Frustrating spins 2 on a doubly bridged pair of triangles

All 6 sites have spin s = 2. H = Σ J Sᵢ·Sⱼ over 8 bonds:
J = 4 on 1–2, 1–3, 4–6, 5–6
J = −1 on 2–5, 3–4
J = x on 2–3, 4–5
As x rises from 0, bound the first point x* at which the ground state's total spin changes.

Bounds are rounded outwards (lower ones down, upper ones up), and the intercepts and slopes of the states' lines are rounded up. Percentages come from the printed bounds.

Write H = A + xB. For x ≤ 0, Lieb–Mattis applies to the sublattices {1,6} and {2,3,4,5}, of spins 2×2 = 4 and 4×2 = 8, so S = 4. Let E be the lowest energy with S = 4, and F that of the other 12 sectors. Certified diagonalization (<0.1 s) gives, at x = 0:
S | multiplets | energy ≥ | slope ⟨B⟩ ≤
0 | 65 | −72.093 | 7.770
1 | 180 | −73.656 | 7.820
2 | 260 | −76.642 | 7.892
3 | 295 | −80.862 | 7.993
4 | 285 | −86.219 | 8.000
5 | 240 | −74.896 | 8.000
6 | 180 | −62.264 | 8.000
7 | 120 | −47.159 | 8.000
The 5 sectors left out have energy ≥ −30.600.

Split B into solvable pieces:
  S₂·S₃ ≥ −2×(2 + 1) = −6; likewise S₄·S₅
So B ≥ −2×6 = −12. By Weyl, F ≥ −80.862 − 12x while E's state at x = 0 gives E ≤ −86.218 + 8x, so x* ≥ 5.356/20 ≥ 0.267.

E and F are concave, so they lie above their chords and below their states' lines ⟨A⟩ + x⟨B⟩. The spin holds while one of E's lines is under F's chords, and has changed once one of F's lines is under E's chords. A coarse scan first finds the spin changed at x = 3, so start there.
x = 3: E ≥ −62.221 with line −86.214 + 7.998x, and F ≥ −69.495 (S = 1) with line −60.838 − 2.885x.
  −86.218 + 8x minus F's chord is −5.356 at 0 and 7.277 at 3, so x* ≥ 3×5.356/12.633 ≥ 1.27.
  −60.838 − 2.885x minus E's chord is 25.381 at 0 and −7.272 at 3, so x* ≤ 3×25.381/32.653 ≤ 2.34.
x = 2: E ≥ −70.22 with line −86.217 + 8x, and F ≥ −69.927 (S = 3) with line −77.921 + 3.998x.
  [0, 2] is safe: at worst, at 2, −70.218 < −69.927.
  −86.214 + 7.998x minus F's chord is −0.291 at 2 and 7.275 at 3, so x* ≥ 2 + 1×0.291/7.566 ≥ 2.038.
  −77.921 + 3.998x minus E's chord is 0.295 at 2 and −3.706 at 3, so x* ≤ 2 + 1×0.295/4.001 ≤ 2.074.
x = 2.1: E ≥ −69.42 with line −86.217 + 8x, and F ≥ −69.527 (S = 3) with line −77.92 + 3.998x.
  −86.214 + 7.998x minus F's chord is −0.291 at 2 and 0.1088 at 2.1, so x* ≥ 2 + 0.1×0.291/0.3998 ≥ 2.0727.
  −77.921 + 3.998x minus E's chord is 0.295 at 2 and −0.1052 at 2.1, so x* ≤ 2 + 0.1×0.295/0.4002 ≤ 2.0738.

So 2.0727 ≤ x* ≤ 2.0738. The width is 0.053% of the lower end, and Weyl's bound reached 13% of that end. To first order in x, S = 0 would cross at (−72.093 + 86.219)/(8 − 7.77) ≈ 61.4. Classical spins start to cant near 2.00. Further diagonalization finds a ground state with S = 3 at x = 2.08; S = 1 at x = 3; S = 0 at x = 5 and 10.